Bounds from closed walks for the Hubbard model on the decorated honeycomb lattice at n = 1

Spin-½ electrons move on an infinite two-dimensional lattice with sites A, B, C, D and E in each cell. Each cell's bonds, with the far end's cell offset in brackets, are A–C, B–C, B–D, B–E, D–A(1,0), E–A(0,1). Coordination numbers are 3 for A and B, and 2 for C, D and E.

  H = −Σ_bonds t T_ij + Σ_sites U d_i,

with T_ij = Σ_σ (c†_iσ c_jσ + h.c.), n_i = n_i↑ + n_i↓ and d_i = n_i↑ n_i↓. Here t = 1 and U = 4. There is n = 1 electron per site, and e is the ground-state energy per site. What do closed walks prove about e and ⟨d⟩?

Bounds are rounded outwards (lower ones down, upper ones up). Gaps come from the printed bounds, as does the percentage after “at least”, which is rounded down.

The Langer–Mattis bound. The lattice is bipartite, with A and B on one side and C, D and E on the other, so averaging over particle–hole conjugation makes every ⟨n_iσ⟩ = ½. Then b_iσ = (2n_i,−σ − 1)c_iσ has {b, b†} = 1 and ⟨{c, b†}⟩ = 0, so c and b obey Pauli's principle as two orbitals would. Since d = (c†b + b†c)/4 + n_σ/2, H is quadratic in them apart from U/4 per site, and a level ε of the hopping matrix gives the block [[ε, 0.5], [0.5, 0]] for each spin. Filling the negative levels gives
  e ≥ 1 − avg √(ε² + 1),
where avg is the mean over that matrix's spectrum. The Fermi sea in a staggered magnetic field ±Δ has ⟨d_i⟩ = ¼ − m_i², m_i being its staggered shift of ⟨n_i↑⟩. With |U|m² ≥ 2Δm − Δ²/|U|,
  e ≤ 1 + Δ²/4 − avg √(ε² + Δ²).

At wave vector k the levels solve ε⁵ − 6ε³ + (6 − 2 cos k₁ − 2 cos k₂ − 2 cos(k₁ − k₂))ε = 0. Let w count the walks of j steps to each site. Then Σw², averaged over the start, is M_2j = avg ε^2j.
  From A (and likewise B), by j:
    1: 1 on D(−1,0), E(0,−1), C. Σw² = 3.
    2: 3 on A; 1 on B(−1,0), B(0,−1), B. Σw² = 12.
    3: 4 on D(−1,0), E(0,−1), C; 1 on C(−1,0), E(−1,0), C(0,−1), D(0,−1), D, E. Σw² = 54.
    4: 12 on A; 6 on B(−1,0), B(0,−1), B; 1 on A(−1,0), A(−1,1), A(0,−1), A(0,1), A(1,−1), A(1,0). Σw² = 258.
    5: 18 on D(−1,0), E(0,−1), C; 7 on C(−1,0), E(−1,0), C(0,−1), D(0,−1), D, E; 1 on D(−2,0), D(−2,1), D(−1,−1), E(−1,−1), C(−1,1), D(−1,1), E(0,−2), C(0,1), E(1,−2), C(1,−1), E(1,−1), C(1,0). Σw² = 1278.
    6: 54 on A; 32 on B(−1,0), B(0,−1), B; 9 on A(−1,0), A(−1,1), A(0,−1), A(0,1), A(1,−1), A(1,0); 2 on B(−1,−1), B(−1,1), B(1,−1); 1 on B(−2,0), B(−2,1), B(0,−2), B(0,1), B(1,−2), B(1,0). Σw² = 6492.
  From C (and likewise D and E), by j:
    1: 1 on A, B. Σw² = 2.
    2: 2 on C; 1 on D(−1,0), E(0,−1), D, E. Σw² = 8.
    3: 4 on A, B; 1 on B(−1,0), B(0,−1), A(0,1), A(1,0). Σw² = 36.
    4: 8 on C; 5 on D(−1,0), E(0,−1), D, E; 1 on C(−1,0), E(−1,0), D(−1,1), C(0,−1), D(0,−1), C(0,1), E(1,−1), C(1,0). Σw² = 172.
    5: 18 on A, B; 7 on B(−1,0), B(0,−1), A(0,1), A(1,0); 1 on A(−1,0), A(−1,1), B(−1,1), A(0,−1), B(0,1), A(1,−1), B(1,−1), B(1,0). Σw² = 852.
    6: 36 on C; 25 on 4 sites; 8 on 8 sites; 2 on C(−1,1), C(1,−1); 1 on 12 sites. Σw² = 4328.
So M_2 = (2 × 3 + 3 × 2)/5 = 2.4, M_4 = (2 × 12 + 3 × 8)/5 = 9.6, M_6 = (2 × 54 + 3 × 36)/5 = 43.2, M_8 = (2 × 258 + 3 × 172)/5 = 206.4, M_10 = 1022.4 and M_12 = 5193.6.

In x = ε², the square root has negative even derivatives and positive odd ones. So Gauss's quadrature overestimates its mean, and Radau's, with an extra node at x = 0, underestimates it.
  One Gauss node, at M_2: e ≥ 1 − √(2.4 + 1) ≥ −0.8440.
  One Radau node, at M_4/M_2 = 4 with weight M_2²/M_4 = 0.6, and Δ = 1.5: 1 + 0.5625 − (0.4) × 1.5 − (0.6)√(4 + 2.25) gives e ≤ −0.5375.
More nodes are zeros of the orthogonal polynomials P_(j+1) = εP_j − a_j P_(j−1), with a_j = 2.4, 1.6, 1.25, 1.75, 8/7, 33/14. Each sum is of weight × square root, and its bound is certified from unrounded values.
  Gauss, to M_6: 4x² − 21x + 12 = 0 at 0.65253 and 4.59747; 0.55704 × 1.28551 + 0.44296 × 2.36590 ≈ 1.76408, so e ≥ −0.7641.
  Radau, to M_8, Δ = 1.5: x² − 7x + 10 = 0 at 2.00000 and 5.00000; 0.28000 × 1.50000 + 0.40000 × 2.06155 + 0.32000 × 2.69258 ≈ 2.10625, so e ≤ −0.5437.
  Gauss, to M_10: 7x³ − 57x² + 112x − 24 = 0 at 0.24358, 2.71524 and 5.18404; 0.38634 × 1.11516 + 0.35456 × 1.92750 + 0.25910 × 2.48677 ≈ 1.75857, so e ≥ −0.7586.
  Radau, to M_12, Δ = 1.5: 2x³ − 21x² + 65x − 54 = 0 at 1.32958, 3.73849 and 5.43194; 0.24445 × 1.50000 + 0.29692 × 1.89198 + 0.28702 × 2.44714 + 0.17161 × 2.77163 ≈ 2.10646, so e ≤ −0.5439.
Walks of 16 steps give −0.7579 ≤ e ≤ −0.5439, and of 24 or 32 steps give −0.7578 ≤ e ≤ −0.5439, in <0.1 s. By Radau's rule the lower formula is at most −0.7577.

Anderson's bound instead spreads one cell of H − μN over equivalent terms of an operator h on the sites A00 B00 C00 D00 E00 A01, numbered from 1, and takes its lowest level over all particle numbers. Sites are named by position, so B10 is site B of cell (1,0). The best weights, at μ = 2, round to
  h = −0.78(T_13 + T_56)/2 − 3.75(T_23 + T_25)/2 − 1.47 T_24 − 0.51(d_1 + d_6)/2 + 8.51 d_2 + 10.25(d_3 + d_5)/2 + 1.75 d_4 + 0.26(n_1 + n_6)/2 − 4.26 n_2 − 5.13(n_3 + n_5)/2 − 0.87 n_4.
With 0, 1, 2, … electrons the lowest levels are about 0.00, −6.46, −10.78, −12.69, −13.54, −13.601, −13.599, −13.595, −13.53, −12.67, −10.77, −6.45, 0.00. The proved minimum gives e ≥ [−13.6006 + 2 × 5]/5 ≥ −0.7202. A separate certificate, not shown, has less rounded coefficients, and its own minimum over all particle numbers gives −0.7197.
Below, U varies, and the best bounds' gap is relative to |upper bound|.
U | Langer–Mattis | cluster | upper bound | gap
1 | −1.1276 | −1.1816 | −1.0727 | 5.1%
2 | −0.9791 | −1.0025 | −0.8550 | 15%
4 | −0.7578 | −0.7197 | −0.5439 | 32%
8 | −0.4999 | −0.4086 | −0.2925 | 40%
16 | −0.2835 | −0.2065 | −0.1489 | 39%
The cluster is better at U = 4, 8 and 16. At large U the two formulas tend to −4.8/|U| and −2.4/|U|.

At U = 4, a matrix-product state of bond dimension 120 on independent strips improves the upper bound to −0.5971, so at least 24% of the gap between the two 32-step bounds lies on the upper side. Thus −0.7197 ≤ e ≤ −0.5971. The lower bound comes from the separate certificate for the cluster. Since e is concave in U with slope ⟨d⟩, the chord to U = 8 gives ⟨d⟩ ≥ (−0.4086 + 0.5971)/4 ≥ 0.047, and that to U = 1 gives ⟨d⟩ ≤ (−0.5971 + 1.1276)/3 ≤ 0.177. Uncertified, the lower formula's slope is 0.091, and the best trial state has 0.100.